Temple's bound for an excited level of He₂H₆⁹⁺ as a piece of the simple cubic lattice

Nuclei 1–8, of charges 2, 1, 1, 1, 1, 1, 1, 2, are fixed at (0,1,0), (1,0,1), (1,1,0), (1,1,1), (2,1,0), (2,1,1), (2,2,0) and (3,1,1), in units of 1.5. An electron in ℝ³, at distances r₁, …, r₈ from them, has H = −½Δ − 2/r₁ − 1/r₂ − … − 1/r₇ − 2/r₈ in atomic units. We enclose the lowest level E that transforms like x under Ci, about the centroid, from a trial function's mean ⟨H⟩ and variance σ².

Bounds are rounded outwards (lower ones down, upper ones up), and gaps come from the printed numbers. Each basis's ⟨H⟩ and Eckart's numerator are rounded up, and ρ and Eckart's denominator down.

The point group Ci makes the sites within {1,8}, {2,7}, {3,6} and {4,5} equivalent. The distances, which the sums use unrounded, are
site | to 1 | to 2 | to 3 | to 4 | to 5 | to 6 | to 7 | to 8 | others' charge/distance, summed
1 | 0 | 2.60 | 1.5 | 2.12 | 3 | 3.35 | 3.35 | 4.74 | 2.87
2 | 2.60 | 0 | 2.12 | 1.5 | 2.60 | 2.12 | 3.67 | 3.35 | 3.63
3 | 1.5 | 2.12 | 0 | 1.5 | 1.5 | 2.12 | 2.12 | 3.35 | 4.68
4 | 2.12 | 1.5 | 1.5 | 0 | 2.12 | 1.5 | 2.60 | 3 | 4.47

All trial functions below have E's symmetry. If ρ is at most the next level of that symmetry, then ⟨(H−E)(H−ρ)⟩ ≥ 0, so E ≥ ⟨H⟩ − σ²/(ρ − ⟨H⟩) once ⟨H⟩ < ρ. Birman–Schwinger with N Sturmian shells on each of the 8 sites and a bounded tail certifies these floors under the first three such levels:
N | lowest | second | third | time
2 | −10.9 | −8.06 | −8.03 | 40 ms
4 | −6.65 | −4.98 | −4.80 | 60 ms
6 | −5.55 | −4.52 | −4.42 | 0.2 s
8 | −5.27 | −4.47 | −4.25 | 1.0 s
9 | −5.218 | −4.463 | −4.203 | 2.5 s
So take ρ = −4.47.

As a first trial function u, add up
10e^(−2.5rᵢ²) for i = 1, and its negative for i = 8;
3e^(−0.3rᵢ²) + 4e^(−2.5rᵢ²) for i = 3, and its negative for i = 6;
e^(−0.3rᵢ²) + e^(−2.5rᵢ²) for i = 4, and its negative for i = 5.
With T = −½Δ and V = T − H, normalized u has ⟨T⟩ = 1.633, ⟨V⟩ = 6.510, ‖Tu‖² = 7.79, 2⟨Tu,Vu⟩ = 30.16 and ⟨V²⟩ = 50.61. So ⟨H⟩ is in [−4.878, −4.877] and σ² = ‖Hu‖² − ⟨H⟩² ≈ 7.79 − 30.16 + 50.61 − 23.79, from unrounded integrals, is at most 4.45, which gives E ≥ −4.878 − 4.45/0.407 ≥ −15.9.

Now give each site Gaussians with exponents 0.025×2.5ʲ, j = 0–32 for s, 0–16 for p, 0–7 for d and 2–5 for f, and keep their combinations of that symmetry; the interval integrals take 100 s. Temple uses the Ritz vector, and Lehmann's bound is Temple's maximized over the basis, which grows in j or in angular momentum, whichever gives the smaller σ². The split is the percentage of σ² within 0.08 of a site, from 0.08 to 0.8, and beyond 0.8 (uncertified).
basis | size | ⟨H⟩ | σ² ≤ | split | Temple | Lehmann | its gap/(−E)
s, j≤4 | 20 | −4.899 | 2.51 | 38/52/10 | −10.75 | −9.29 | 86%
sp, j≤4 | 80 | −4.953 | 2.31 | 41/52/7 | −9.74 | −8.15 | 62%
sp, j≤7 | 128 | −5.109 | 2.25 | 88/12/<1 | −8.64 | −6.66 | 30%
sp, j≤11 | 192 | −5.116 | 0.484 | 97/2/1 | −5.87 | −5.58 | 9.1%
sp, j≤16 | 272 | −5.1161 | 0.0615 | 82/9/9 | −5.212 | −5.203 | 1.7%
sp, j≤21 | 292 | −5.1161 | 0.0166 | 32/34/34 | −5.142 | −5.140 | 0.47%
spd, j≤21 | 452 | −5.11750 | 0.00560 | 90/5/5 | −5.1262 | −5.1259 | 0.16%
spd, j≤26 | 472 | −5.11750 | 0.00109 | 50/25/25 | −5.1192 | −5.1190 | 0.029%
spdf, j≤26 | 584 | −5.117537 | 0.000579 | 90/5/5 | −5.11844 | −5.11840 | 0.017%
spdf, j≤32 | 608 | −5.117537 | 9.90×10⁻⁵ | 40/30/30 | −5.11769 | −5.11767 | 0.0026%
In the last row Temple's bound is 9.90×10⁻⁵/0.648 ≈ 0.00015 under ⟨H⟩, and beats the Sturmian floor −5.218.

Raising the top exponent from 596 to 58208 divides σ² by 7.9 and lifts Temple's bound by 0.66, while the unrounded ⟨H⟩ moves by 3×10⁻⁵. A missing cusp costs variance in proportion to (charge × ψ)² at the site. The best ψ has |ψ| = 0.90 at {1,8}, |ψ| = 0.047 at {2,7}, |ψ| = 0.34 at {3,6} and |ψ| = 0.13 at {4,5}, which, counting every site, predicts shares of 96%, <1%, 3% and 1%; within 0.08 of the sites, the row sp, j≤11 has 96%, <1%, 4% and <1% (rounded to total 100%). In the row sp, j≤7, Lehmann's vector cuts Temple's error, measured from −5.117537, 2.3-fold although only 74% of it is the wanted state; 9% is the last row's second Ritz state, at −4.45.

Leaving out some of the 608 functions moves the two unrounded bounds as follows:
left out | ⟨H⟩ rises by | Lehmann falls by
j>11 | 3.0×10⁻⁵ | 0.43
exponents up to 0.0625 | 3.5×10⁻⁸ | 9.5×10⁻⁷
p | 0.0018 | 0.037
d | 0.00056 | 0.0073
f | 3.2×10⁻⁵ | 0.00060
those on {1,8} | 0.15 | 0.56
those on {2,7} | 0.00021 | 0.00084
those on {3,6} | 0.011 | 0.061
those on {4,5} | 0.0015 | 0.0042

The second level's floor from N = 2, −8.06, is under E itself and can't serve as ρ. With ρ = −4.98 from N = 4, Temple's last gap would be 0.00072 in place of 0.00015. Lehmann's method with two levels under ρ = −4.21 gives E ≥ −5.11764. Its floor for the second level of this symmetry, with the second Ritz value, puts that level in [−4.44940, −4.44921], which is [0.66813, 0.66843] above E. By Eckart's inequality, at most (⟨H⟩ − E)/(ρ − E) ≤ 0.00011/0.647 ≤ 0.00018 of the last Ritz vector's squared norm lies outside the true state. Altogether −5.11764 ≤ E ≤ −5.117537.